Bounds on ground-state correlations in the Kondo–Heisenberg model on the comb at n = 1

Spin-½ electrons move on an infinite one-dimensional lattice with sites A and B in each cell. Each site i also has a localized spin ½, labelled i′. Each cell's bonds, with the far end's cell offset in brackets, are of two types:
  α (backbone): A–A(1), with t = 1, J′ = 2
  β (teeth): A–B, with t = 0.5, J′ = 0.5
Coordination numbers are 3 for A, and 1 for B.

  H = Σ_bonds [−t T_ij + J′ S_i′·S_j′] + Σ_sites J_K S_i·S_i′,

with T_ij = Σ_σ (c†_iσ c_jσ + h.c.), q_i = n_i − 1 and S_i the spin at i. Here J_K = 6. There is n = 1 electron per site, and e is the ground-state energy per site. What can be proved about ⟨S(B0)·S(B0′)⟩ and ⟨T(A0,A1)⟩ and about other local means, in any ground state averaged over the translations and point symmetries of H? Sites are named by position, so B1 is site B of cell 1.

Bounds and proved ranges are rounded outwards (lower ends down, upper ends up). Percentages and ratios come from the printed numbers.

Averaging also over spin rotations and the particle–hole symmetry changes none of the means bounded here. The state's expectation values (moments) have the given density, and obey four more kinds of constraint. Minimizing and maximizing a mean over all symmetric moments that do so is a semidefinite program, whose dual certifies the range.

Positivity: ⟨O†O⟩ ≥ 0 for every O on one bond, and for all linear combinations of the following. Operators are taken from windows: those of radius 0 to 2, counted in bonds, around the sites A0 A1 hold 2, 6 and 10 sites. The largest supplies c_i; {b_i, S_i′ c_i}. That of radius 1 supplies S_i; {n_i, n_i², S_i S_i′}; c_i c_i; c†_i c_j; c_i c_j; q_i c_j; S_i c_j; c†_i c_j c_j; S_i S_j; q_i c_l. Here a pair i, j is a bond; l is two bonds from i; b_iσ = (2n_i,−σ − 1)c_iσ. Adjoints and all spin components are included, and an index may be primed. These involve 843 moments and give e ≥ −4.6514.

Energy: a ground state lies below every trial state. Uncorrelated sites, filled at random so as to minimize just the on-site terms, have energy −4.5. A Fermi sea among frozen local spins (hardly any net spin) gives e ≤ −2.1409. A matrix-product state of bond dimension 16 gives e ≤ −4.6361. So the moments' energy is held below −4.6361.

Stationarity: ⟨[H, O]⟩ = 0 for every number-conserving O. A search among O of low degree gave 21 independent equations with no new moments, raising the bound to −4.6497.

Stability: the state is a ground state of H − μN for some chemical potential μ, so ⟨O†[H − μN, O]⟩ ≥ 0. This is imposed for linear combinations of one-site operators from the window of radius 1. Particle–hole symmetry allows μ = 0, so they may add or remove particles. Stability raises the bound on e to −4.6496. For Hermitian O it is the sum rule ⟨[O, [H, O]]⟩ ≥ 0:
  O = q(B0) gives 0.5⟨T(A0,B0)⟩ ≥ 0;
  O = Sᶻ(B0) gives 0.125⟨T(A0,B0)⟩ − 4⟨S(B0)·S(B0′)⟩ ≥ 0.

The table has the proved ranges as constraints are added, and then as some are weakened again.
constraints | ⟨S(B0)·S(B0′)⟩ | ⟨T(A0,A1)⟩ | seconds
single bonds and energy | −0.7500 to −0.5745 | 0.079 to 1.705 | 0.1
positivity and energy | −0.7500 to −0.7352 | 0.239 to 0.544 | 3
+ stationarity | −0.7469 to −0.7410 | 0.308 to 0.450 | 3
+ stability | −0.7469 to −0.7427 | 0.308 to 0.443 | 5
all four, with the mean-field ceiling −2.1409 | −0.7469 to −0.7401 | 0.159 to 0.792 | 5
no energy ceiling | −0.7469 to −0.7401 | 0.159 to 0.792 | 5
no energy ceiling and no stability | −0.7469 to 0.2500 | −1.305 to 1.269 | 3
For ⟨S(B0)·S(B0′)⟩, stationarity narrows the range by 60%, and stability then narrows it by 29%. With no ceiling it is 1.6 times as wide, and there stability cuts 99.3% of the range. For ⟨T(A0,A1)⟩, stationarity narrows the range by 53%, and stability then narrows it by 4.9%. With no ceiling it is 4.7 times as wide, and there stability cuts 75% of the range.

With all constraints, the proved ranges are these, beside uncertified values.
mean | bonds apart | proved range | best trial state | mean field
⟨q(B0)²⟩ | 0 | 0.0034 to 0.0081 | 0.0036 | 0.0351
⟨q(A0)²⟩ | 0 | 0.040 to 0.070 | 0.046 | 0.222
⟨T(A0,A1)⟩ | 1 | 0.308 to 0.443 | 0.338 | 0.844
⟨T(A0,B0)⟩ | 1 | 0.116 to 0.139 | 0.124 | 0.497
⟨S(B0)·S(B0′)⟩ | 0 | −0.7469 to −0.7427 | −0.7468 | −0.2411
⟨S(A0)·S(A0′)⟩ | 0 | −0.702 to −0.662 | −0.695 | −0.186
⟨S(A0′)·S(A1′)⟩ | 1 | −0.154 to −0.091 | −0.104 | −0.250
⟨S(A0′)·S(B0′)⟩ | 1 | −0.0279 to −0.0185 | −0.0223 | −0.2500
⟨S(A0)·S(A1)⟩ | 1 | −0.113 to −0.067 | −0.084 | −0.206
⟨S(A0)·S(B0)⟩ | 1 | −0.0219 to −0.0160 | −0.0188 | −0.2028
⟨S(A0′)·S(A2′)⟩ | 2 | −0.039 to 0.123 | 0.017 | 0.250
⟨S(A0′)·S(B1′)⟩ | 2 | −0.012 to 0.026 | 0.004 | 0.250
⟨S(A0)·S(A2)⟩ | 2 | −0.050 to 0.104 | 0.013 | 0.140
⟨q(A0) q(A1)⟩ | 1 | −0.039 to −0.012 | −0.021 | −0.089
⟨q(A0) q(B0)⟩ | 1 | −0.0076 to 0.0003 | −0.0034 | −0.0309
⟨q(A0) q(B1)⟩ | 2 | −0.006 to 0.006 | −0.00007 | −0.002

The sign of the spin correlation is antiferromagnetic for ⟨S(B0)·S(B0′)⟩, ⟨S(A0)·S(A0′)⟩, ⟨S(A0′)·S(A1′)⟩, ⟨S(A0′)·S(B0′)⟩, ⟨S(A0)·S(A1)⟩ and ⟨S(A0)·S(B0)⟩, and left open for ⟨S(A0′)·S(A2′)⟩, ⟨S(A0′)·S(B1′)⟩ and ⟨S(A0)·S(A2)⟩. The ranges prove, for instance, ⟨q(A0)²⟩ > ⟨q(B0)²⟩, ⟨T(A0,A1)⟩ > ⟨T(A0,B0)⟩, ⟨S(A0)·S(A0′)⟩ > ⟨S(B0)·S(B0′)⟩ and ⟨S(A0′)·S(B0′)⟩ > ⟨S(A0′)·S(A1′)⟩. They exclude the mean-field value of 15 of these means. The energy itself is known to 9.9% of the 0.1361 gained over the uncorrelated sites: −4.6496 ≤ e ≤ −4.6361.